Young-diagram inequalities for an SU(3) strip with three sites, one square and two pentagons per cell

For each n ∈ ℤ, the sites aₙ, bₙ and cₙ have three states (colours), P swaps two sites, and

H = Σₙ [P(aₙ, bₙ) + P(aₙ, aₙ₊₁) + P(bₙ, cₙ) + P(bₙ, cₙ₊₁) + P(cₙ, bₙ₊₁)].

Bound the ground-state energy per cell, e, in exact rationals.

Bounds and percentage ranges are rounded outwards (lower ends down, upper ends up), but values after ≈ are rounded to the nearest. The gap and percentages come from the printed bounds.

Averaged over n, let x = ⟨P(aₙ, bₙ)⟩, y = ⟨P(aₙ, aₙ₊₁)⟩, z = ⟨P(bₙ, cₙ)⟩ and u = ⟨P(bₙ, cₙ₊₁) + P(cₙ, bₙ₊₁)⟩/2, so that e = x + y + z + 2u. A block here is two groups of sites, with one coupling inside each and one between them. The sum P(A) of all swaps in a group equals Σ(column − row) over the boxes of its Young diagram, which has at most three rows and is written by row lengths. The swaps across are P(A; B) = P(A ∪ B) − P(A) − P(B), and α⊗β → γ gives the diagrams of A, B and A ∪ B. A block's lowest level, averaged over its images under the lattice's symmetries, is a linear inequality on the means, and a linear program combines these.

Single bonds give x ≥ −1, y ≥ −1, z ≥ −1 and u ≥ −1, so e ≥ −1 − 1 − 1 − 2 = −5. Such blocks of three gain nothing in x, y, z and u alone.

Blocks of four sites:
- P(a₁, b₂, a₃; a₂) is least for [21]⊗[1] → [211], at −2 − 0 = −2, so x + 2y ≥ −2 (the last optimum had −3).
- P(c₁, a₂, c₃; b₂) is least for [21]⊗[1] → [211], at −2 − 0 = −2, so x + 2u ≥ −2 (was −3).
- P(b₁, b₂; c₁, c₂) is least for [11]⊗[2] → [211], at −2 + 1 − 1 = −2, tied with [2]⊗[11] → [211] and [2]⊗[2] → [22], so z + u ≥ −1 (was −2).
Then e = (1/2)(x + 2y) + (1/2)(x + 2u) + (z + u) ≥ −1 − 1 − 1 = −3. An optimal point is x = 0, y = −1, z = 0, u = −1. Such blocks of five or six gain nothing in x, y, z and u alone.

Bring in the uncoupled p = ⟨P(bₙ, bₙ₊₂)⟩, which must cancel in the end:
- P(c₁, a₂, c₂, c₃; b₂) is least for [22]⊗[1] → [221], at −2 − 0 = −2, tied with [31]⊗[1] → [311], so x + z + 2u ≥ −2.
- P(c₁, a₂, c₂, c₃, b₄; b₂) is least for [32]⊗[1] → [321], at 0 − 2 = −2, tied with [41]⊗[1] → [411], so x + z + 2u + p ≥ −2.
- 2P(b₁, b₃; c₂) − P(b₁, b₃) is least for [11]⊗[1] → [111], at 2(−3 + 1) − (−1) = −3, tied with [2]⊗[1] → [21], so 4u − p ≥ −3.
Then e = (1/2)(x + 2y) + (3/8)(x + z + 2u) + (1/8)(x + z + 2u + p) + (1/2)(z + u) + (1/8)(4u − p) ≥ −1 − 3/4 − 1/4 − 1/2 − 3/8 = −23/8 = −2.875. An optimal point is x = −1/4, y = −7/8, z = −1/4, u = −3/4, p = 0.

All two-group blocks of up to six among nine consecutive sites (ordered a₁, b₁, c₁, a₂, …), with 18 unknowns, stay at −23/8. The uncoupled p was picked with hindsight, by trying subsets of the means in this program's certificate.

From above, take products of antisymmetrized blocks. A swap is −1 inside one, and between blocks its mean is the chance of equal colours. Periods of 1, 2, 3 and 4 cells were searched.
- Single sites, repeated every two cells: give colour 1 to a₁, c₁, c₂, colour 2 to b₁, a₂ and colour 3 to b₂. Then x = 0, y = 0, z = 0 and u = 0, so e ≤ 0.
- Pairs, repeated every three cells: antisymmetrize b₁c₁ in colours {1, 2}, a₂a₃ in colours {1, 2}, b₂c₂ in colours {1, 3} and b₃c₃ in colours {2, 3}; give colour 3 to a₁. Then x = (0 + 2×1/4)/3 = 1/6, y = (2×0 − 1)/3 = −1/3, z = −1 and u = 1/4, so e ≤ −2/3 ≈ −0.6667.
- Up to three sites, repeated every cell: antisymmetrize a₁b₁c₁ in a singlet. Then x = −1, y = 1/3, z = −1 and u = 1/3, so e ≤ −1.

Numerically, weighted clusters of 9 sites certify e ≥ −2.598 (0.5 s for the best cluster tried), and a matrix-product state of bond dimension 32 certifies e ≤ −1.983 (7 s). The gap between the rational bounds −23/8 and −1 is 1.875, about 51% of the best upper bound's depth below the infinite-temperature energy of 5/3. By the numerical bounds, the rational lower bound's own error is 14 to 48% of that gap.

The matrix-product state has x = −0.561, y = −0.410, z = −0.202, u = −0.405 and p = 0.372 (uncertified).

With coupling J on the u bonds, e = x + y + z + 2Ju. Leaving out the uncoupled pairs, the inequalities above give:

J | optimal x, y, z, u | e ≥
0 to 3/4 | −1, −1/2, −1, 0 | −5/2
3/4 to 4 | 0, −1, 0, −1 | −1 − 2J